Three lower bounds compared for a quartic-plus-sextic potential on the line

A particle on the line has H = −d²/dx² + V with V = 9x⁶ − 9x⁴ (ħ²/2m = 1). E₀ is its lowest energy. Bound E₀ by a solvable potential, by a factorization and by Temple's inequality.

Bounds are rounded outwards (lower ones down, upper ones up). Gaps, percentages and ratios of misses come from the rounded numbers as printed.

The ground state has no node, so work among even states. By symmetry all formulas are written for x > 0.

The harmonic potential V₀ = x² has levels eₙ = 4n + 1. Since
  V − V₀ + 17/8 = 9x⁶ − 9x⁴ − x² + 17/8 = 9x²(x² − 2/3)² + 3(x² − 5/6)² + 1/24 ≥ 0
min–max gives E₀ ≥ 1 − 17/8 = −9/8.

For real W(x), integrating ‖ψ′ + Wψ‖² by parts gives H = A†A + U, with A = d/dx + W and U = V + W′ − W² (W(0) = 0 leaves no boundary term). As A†A ≥ 0, E₀ ≥ inf U, and a number lies under U if the difference can be written with no negative term. With W = kx³ + bx² + ax, U = (9 − k²)x⁶ − 2bkx⁵ − (2ak + b² + 9)x⁴ − 2abx³ + (3k − a²)x² + 2bx + a, and inf U is largest near a = 1.27, b = −1.89 and k = 3.00. For W = 3x³ − 9x²/5 + 6x/5,
  W′ = 9x² − 18x/5 + 6/5 and W² = 9x⁶ − 54x⁵/5 + 261x⁴/25 − 108x³/25 + 36x²/25
  U = 54x⁵/5 − 486x⁴/25 + 108x³/25 + 189x²/25 − 18x/5 + 6/5
  U − 3/4 = (x − 1/4)²[(54/5)x(x − 1)² + (189/25)(x − 15/16)² + 927/8960] + (9/4480)(x − 15/4)² ≥ 0
so E₀ ≥ 3/4 = 0.75.

Let E₁ be the next level in this sector. The harmonic potential V₀ = 9x² has levels eₙ = 3(4n + 1). Since
  V − V₀ + 9 = 9x⁶ − 9x⁴ − 9x² + 9 = (x² − 1)²(9x² + 9) ≥ 0
min–max gives E₁ ≥ 15 − 9 = 6. If E₁ ≥ ρ, then (H − E₀)(H − ρ) ≥ 0, so a state of mean energy η < ρ and variance σ² gives Temple's bounds η − σ²/(ρ − η) ≤ E₀ ≤ η.

For ψ = φ = e^(−3x²/2), (H − 3)ψ = (9x⁶ − 9x⁴ − 9x²)φ. Averaging over the normalized φ², ⟨xⁿ⁺²⟩/⟨xⁿ⟩ = (n + 1)/6, so ⟨x²⟩ = 1/6, ⟨x⁴⟩ = 1/12, ⟨x⁶⟩ = 5/72, ⟨x⁸⟩ = 35/432, ⟨x¹⁰⟩ = 35/288 and ⟨x¹²⟩ = 385/1728. Then
  (ψ, (H − 3)ψ) = ⟨9x⁶ − 9x⁴ − 9x²⟩ = 5/8 − 3/4 − 3/2 = −13/8
  ‖(H − 3)ψ‖² = ⟨81x¹² − 162x¹⁰ − 81x⁸ + 162x⁶ + 81x⁴⟩ = 1155/64 − 315/16 − 105/16 + 45/4 + 27/4 = 627/64
so η = 3 − 13/8 = 11/8 and σ² = 627/64 − (13/8)² = 229/32. Thus E₀ ≥ 11/8 − (229/32)/(6 − 11/8) = −51/296 > −0.18.

So 0.75 ≤ E₀ ≤ 1.38, a gap of 28% of the zero-point energy (2.27). Numerically (uncertified) E₀ ≈ 0.935. On the same scale the lower bounds −1.13, 0.75 and −0.18 miss it by 91%, 8.1% and 49%, and the upper by 20%. Here the factorization comes 1.115/0.185 ≈ 6.0 times closer than Temple's inequality.